Weighted clusters for a Kitaev–Heisenberg-type model on a three-coordinated tetragonal net, K = (−1, −1), J = −0.3

Spins 1/2 with Pauli matrices σ = (X, Y, Z) sit on an infinite three-coordinated tetragonal net. Its 3D cell has eight sites (A1 to A8), and A7(−1,0,0) is A7 shifted by (−1,0,0) cells. Each cell's twelve bonds form two symmetry classes:
class 1, K₁ = −1: x-bonds A1–A6, A2–A7, A3–A5, A4–A8; y-bonds A1–A3, A2–A4, A5–A6, A7–A8 (making squares)
class 2, K₂ = −1: z-bonds A1–A2, A3–A7(−1,0,0), A4–A6(0,−1,0), A5–A8(0,1,1) (making dimers)
H = Σ K σᵞᵢσᵞⱼ + J Σ σᵢ·σⱼ counts each bond once, with J = −0.3. Here γ is the bond's own axis. Bound the ground-state energy per site, e.

Bounds are rounded outwards (lower ones down, upper ones up), and a tiny safety margin can shift even round values. Unless stated otherwise, gaps and percentages come from the printed numbers.

Let k₁, k₂ be the means of ⟨σᵞσᵞ⟩ over each class and c₁, c₂ those of ⟨σ·σ⟩ over each class. Then e = −k₁ − 0.5 k₂ − 0.3 c₁ − 0.15 c₂. A symmetry that permutes the bonds' axes permutes X, Y and Z with them, by a rotation that includes time reversal if the permutation is odd. One bond is diagonal in Bell states, with levels 1.9, 0.7, −1.3, −1.3. Term by term, e ≥ −(3/2) × 1.3 = −1.9500.

Any state bounds e from above. These repeat a unit along the given cell vectors, perhaps with commuting or disjoint gates on top, so that interval arithmetic can evaluate them on the infinite lattice.
optimized unit | repeated by | e ≤
eight unentangled spins | (1,0,0) (0,1,0) (0,0,1) | −0.95 + 10⁻⁶
eight spins with 12 commuting gates exp(−iθSᶻSᶻ), one a bond, in local axes | (1,0,0) (0,1,0) (0,0,1) | −1.0975
one 16-site cluster | (1,1,2) (1,0,0) (0,1,0) | −1.1091
one 16-site cluster joined by four 4-site gates | (1,1,1) (1,0,−1) (0,1,0) | −1.1129

For Anderson's cluster bound, spread one cell's total couplings, −8 for k₁, −4 for k₂, −2.4 for c₁ and −1.2 for c₂, over the matching terms in a cluster, to make an operator W. Averaged over its symmetry copies, ⟨W⟩ = 8e in the ground state, so e ≥ λ/8 for its lowest eigenvalue λ. The weights can be tuned, and other terms added with weights that cancel over equivalent places, since neither changes that average. These are six of 42 clusters tried with tuned weights, each the best trade-off of bound and simplicity in its size range, except IV, picked as a weaker contrast:
I, A1 with its three neighbours and one further site: A1, A2, A3, A6, A5
II, A1 with its three neighbours and three further sites: A1, A2, A3, A6, A5, A4(0,1,0), A7(−1,0,0)
III, A1 with its three neighbours and five further sites: A1, A2, A3, A6, A5, A4, A7, A4(0,1,0), A7(−1,0,0)
IV, a class-2 bond with its four neighbours and four further sites: A1, A2, A3, A4, A6, A7, A5, A8, A5(0,−1,−1), A8(0,1,1)
V, A1 with its three neighbours and seven further sites: A1, A2, A3, A6, A5, A4, A7, A8, A8(0,1,1), A4(0,1,0), A7(−1,0,0)
VI, a class-2 bond with its four neighbours and six further sites: A1, A2, A3, A4, A6, A7, A5, A8, A3(1,0,0), A4(0,1,0), A6(0,−1,0), A7(−1,0,0)

The table has certified lower bounds on e, with the number of free weights in brackets. The gap is from a row's best bound to the best trial state's energy, relative to that energy's magnitude, 1.1129.
cluster | sites | bonds by class | equal weights | tuned weights | added pair terms | added four-site terms | gap | seconds
I | 5 | 4+1 | −1.3190 | −1.2387 (2) | −1.2092 (6) | −1.2013 (10) | 7.9% | 0.1
II | 7 | 4+3 | −1.2047 | −1.1964 (4) | −1.1958 (19) | not run | 7.4% | 0.3
III | 9 | 6+3 | −1.2038 | −1.1671 (6) | −1.1517 (29) | not run | 3.5% | 1
IV | 10 | 8+3 | −1.2081 | −1.1932 (4) | −1.1757 (14) | not run | 5.6% | 0.6
V | 11 | 8+4 | −1.2736 | −1.1603 (10) | −1.1454 (53) | not run | 2.9% | 14
VI | 12 | 8+5 | −1.1833 | −1.1558 (4) | −1.1426 (19) | not run | 2.7% | 4
On VI, tuned weights close 39% of the gap from −1.1833 and added pair terms 19%. The 9 sites of III beat the 10 of IV by 0.024.

Number the sites of VI from 1 to 12. Each row's terms share its weight evenly.
for | terms | equal weight | mean in a ground state of that W | tuned weight
k₁ | 1–3, 1–5, 2–4, 2–6 | −4 | 0.377 | −5.9
k₁ | 3–7, 4–8, 5–7, 6–8 | −4 | 0.491 | −2.1
k₂ | 1–2 | −0.8 | 0.730 | −2.3
k₂ | 3–12, 4–11, 5–10, 6–9 | −3.2 | 0.774 | −1.7
c₁ | 1–3, 1–5, 2–4, 2–6 | −1.2 | 0.808 | −1.8
c₁ | 3–7, 4–8, 5–7, 6–8 | −1.2 | 0.810 | −0.6
c₂ | 1–2 | −0.24 | 0.775 | −0.6
c₂ | 3–12, 4–11, 5–10, 6–9 | −0.96 | 0.843 | −0.6
Equal weights let k₁ be 0.377 on 1–3 but 0.491 on the equivalent 3–7. Tuning gives these two terms the weights −1.5 and −0.53, and both means become 0.494 in a mixture of the tuned W's lowest states. With these rounded weights, interval Cholesky factorization proves W ≥ −9.2465, so e ≥ −1.1559. The table's −1.1558 comes from a separate certificate, with the weights tuned to seven decimals.

That optimum still tells apart operators that the lattice makes equivalent. Added terms equalize the sets (a), (b) and (c) in turn, each the best of up to four tried, using five of the 15 further free weights.
set | added terms | mean just before its turn | weight
(a) | Z₁Z₄, Z₁Z₆, Z₂Z₃, Z₂Z₅ | 0.333 | −0.93
(a) | Z₁Z₁₀, Z₁Z₁₂, Z₂Z₉, Z₂Z₁₁ | 0.470 | 0.82
(a) | Z₇Z₁₂, Z₈Z₉, Z₇Z₁₀, Z₈Z₁₁ | 0.299 | 0.11
(b) | X₁X₆, X₂X₅, Y₁Y₄, Y₂Y₃ | 0.184 | 0.47
(b) | X₁X₁₀, X₂X₉, Y₁Y₁₂, Y₂Y₁₁ | 0.131 | −0.31
(b) | X₇X₁₂, X₈X₁₁, Y₈Y₉, Y₇Y₁₀ | 0.208 | −0.16
(c) | Z₁Z₈, Z₂Z₇ | 0.292 | −0.11
(c) | Z₃Z₁₀, Z₅Z₁₂, Z₄Z₉, Z₆Z₁₁ | 0.421 | 0.11
The eight earlier weights are now −5.76, −2.24, −1.94, −2.06, −2.26, −0.14, −1.14, −0.06. With this rounding, W ≥ −9.1677, so e ≥ −1.1460, a gain of 0.0099. With unrounded weights, the three steps bring 83%, 8% and 9% of the gain. The table's −1.1426 comes from a separate certificate, with all 19 free weights tuned to seven decimals.

The best lower bound is the table's entry for VI with added pair terms, whose certificate isn't printed. So −1.1426 ≤ e ≤ −1.1129, which is 0.1629 to 0.1926 below the unentangled state's −0.95. Diagonalizing 16 sites with periods (1,1,0) (1,0,1) (0,1,1) gives an uncertified −1.1258.
uncertified mean | optimum of cluster VI | best trial state | difference × coefficient in e
k₁ | 0.5215 | 0.5840 | −0.0625
k₂ | 0.5165 | 0.2839 | 0.1163
c₁ | 0.8253 | 0.8806 | −0.0166
c₂ | 0.7685 | 0.8189 | −0.0076
The last column adds up to 0.0296, which differs from cluster VI's gap of 0.0297 owing to rounding.

Retuning cluster V, without added terms, at other values of J gives these bounds, beside its uncertified means:
J | e ≥ | k₁ | k₂ | c₁ | c₂
−0.9 | −1.9714 | 0.43 | 0.53 | 0.95 | 0.94
−0.7 | −1.6907 | 0.43 | 0.58 | 0.93 | 0.92
−0.5 | −1.4184 | 0.45 | 0.60 | 0.89 | 0.89
−0.1 | −0.9299 | 0.55 | 0.55 | 0.71 | 0.65
0.1 | −0.7650 | 0.55 | 0.55 | 0.36 | 0.42
0.5 | −0.7501 | 0.32 | 0.35 | −0.35 | −0.29
Used as a trial state at another J, the original ground state has energy e + (c₁ + 0.5 c₂)(J + 0.3), which can't be below that row's bound. Since e ≤ −1.1129, J = −0.1 gives c₁ + 0.5 c₂ ≥ (−0.9299 + 1.1129)/0.2 ≥ 0.915 and J = −0.9 gives c₁ + 0.5 c₂ ≤ (−1.9714 + 1.1129)/(−0.6) ≤ 1.431.